A moment hierarchy for spins 1/2 on a triakis tetrahedron with a bridging site beside each edge

All 26 sites have spin s = 1/2. H = Σ J Sᵢ·Sⱼ over 54 bonds:
J = 1 on the path 1–2–…–8, 1–4, 1–7, 1–9, 1–10, 1–11, 2–4, 2–6, 2–7, 2–8, 2–9, 2–12, 2–13, 2–14, 2–15, 2–16, 3–6, 3–12, 3–17, 3–18, 4–6, 4–7, 4–10, 4–13, 4–17, 4–19, 4–20, 4–21, 5–7, 5–19, 5–22, 5–23, 6–8, 6–14, 6–18, 6–20, 6–22, 6–24, 6–25, 7–11, 7–15, 7–21, 7–23, 7–24, 7–26, 8–16, 8–25, 8–26
It has 6.7×10⁷ states and 24 site symmetries. Enclose its ground-state energy E₀.

Bounds are rounded outwards (lower ones down, upper ones up). Gaps and percentages come from the printed bounds.

Luttinger–Tisza. As a matrix, J + diag(μ) ⪰ 0 for μ = 2.83 on {1,3,5,8}, 5.46 on {2,4,6,7}, 1.11 on {9,10,11,12,16,17,18,19,22,23,25,26} and 1.21 on {13,14,15,20,21,24}. Then H + ½Σ μSᵢ² is a sum of squares, and E₀ ≥ −½Σ μ s(s+1) = −½(4×2.83×0.75 + 4×5.46×0.75 + 12×1.11×0.75 + 6×1.21×0.75) ≥ −20.153. With s² instead, unentangled states have ⟨H⟩ ≥ −6.718.

Or split H into solvable pieces and their symmetry images, and add up the minima. S(A) sums the spins on the sites A:
  0.5 S(1,2,9)² ≥ 0.5×(1/2)×(3/2) = 0.375 [12 images]
  0.5 S(2,4,13)² ≥ 0.5×(1/2)×(3/2) = 0.375; likewise S(2,6,14)², S(2,7,15)², S(4,6,20)², S(4,7,21)² and S(6,7,24)²
Subtract the squares' s(s+1) terms, 27×0.75 = 20.25. So E₀ ≥ 12×0.375 + 6×0.375 − 20.25 = −13.5. Luttinger–Tisza's optimum would make 0.5 S(1,2,9)² ≈ 0.00, below its minimum.

Matrix-product states of spin 5 keeping 10, 30, 100 and 300 multiplets (13 s) certify E₀ ≤ −10.382, −10.595, −10.631 and −10.632. From below, minimize ⟨H⟩ over moments that obey ⟨O†O⟩ ≥ 0 for O in a growing span of operators, and two commutator conditions that any ground state meets. Quadratics are Sᵢ·Sⱼ, Sᵢ×Sⱼ and the symmetric traceless tensors SᵢᵃSⱼᵇ. Gaps are relative to the best trial energy, −10.632:
  the identity and the 26 spins, which is Luttinger–Tisza with the best μ (25 moments, <0.1 s): E₀ ≥ −20.105, gap 89%
  + quadratics on the 54 bonds (185 moments, 0.2 s): E₀ ≥ −12.145, gap 14%
  + quadratics on 232 pairs within distance 2 (1752 moments, 8 s): E₀ ≥ −11.316, gap 6.4%
  + quadratics on all 325 pairs (2064 moments, 17 s): E₀ ≥ −11.269, gap 6.0%
  + ⟨[H, Sᵢ·Sⱼ×Sₖ]⟩ = 0 (2064 moments, 13 s): E₀ ≥ −11.225, gap 5.6%
  + ⟨[O†, [H, O]]⟩ ≥ 0 (2064 moments, 41 s): E₀ ≥ −11.121, gap 4.6%
So −0.4278 ≤ E₀/26 ≤ −0.4089. Entanglement gains at least −6.718 + 10.632 = 3.914, and the enclosure's width, 0.489, is 12% of that.

The quadratics gain 8.836 in reaching −11.269. That bound falls to −11.365 (1% of the gain lost) without Sᵢ·Sⱼ, falls to −11.365 (1% of the gain lost) without Sᵢ×Sⱼ and falls to −11.279 (under 1% of the gain lost) without the tensors.

Uncertified mean ⟨Sᵢ·Sⱼ⟩ in the last relaxation (trial state in brackets), for 76 of the 325 pairs:
  distance 1: −0.025 (0.016) on 12 pairs like 1–2, −0.366 (−0.381) on 12 pairs like 1–9, −0.023 (0.038) on 6 pairs like 2–4, −0.246 (−0.240) on 12 pairs like 2–9, −0.279 (−0.301) on 12 pairs like 2–13
  distance 2: 0.009 (0.020) on 6 pairs like 1–3, 0.010 (0.033) on 4 pairs like 1–6
  distance 3: −0.016 (−0.051) on 12 pairs like 1–18
The pieces' gap of 27% arises as the trial state's unrounded correlations give 0.5 S(1,2,9)² ≈ 0.52 against 0.375 and 0.5 S(2,4,13)² ≈ 0.56 against 0.375.

With ⟨H⟩ at most the trial energy, quadratics and commutators certify that in any ground state ⟨Sᵢ·Sⱼ⟩, averaged over the 6 pairs like 2–4, is in [−0.148, 0.144], which leaves its sign open. Likewise S(S+1) ≤ 41.8, so the total spin is at most 5.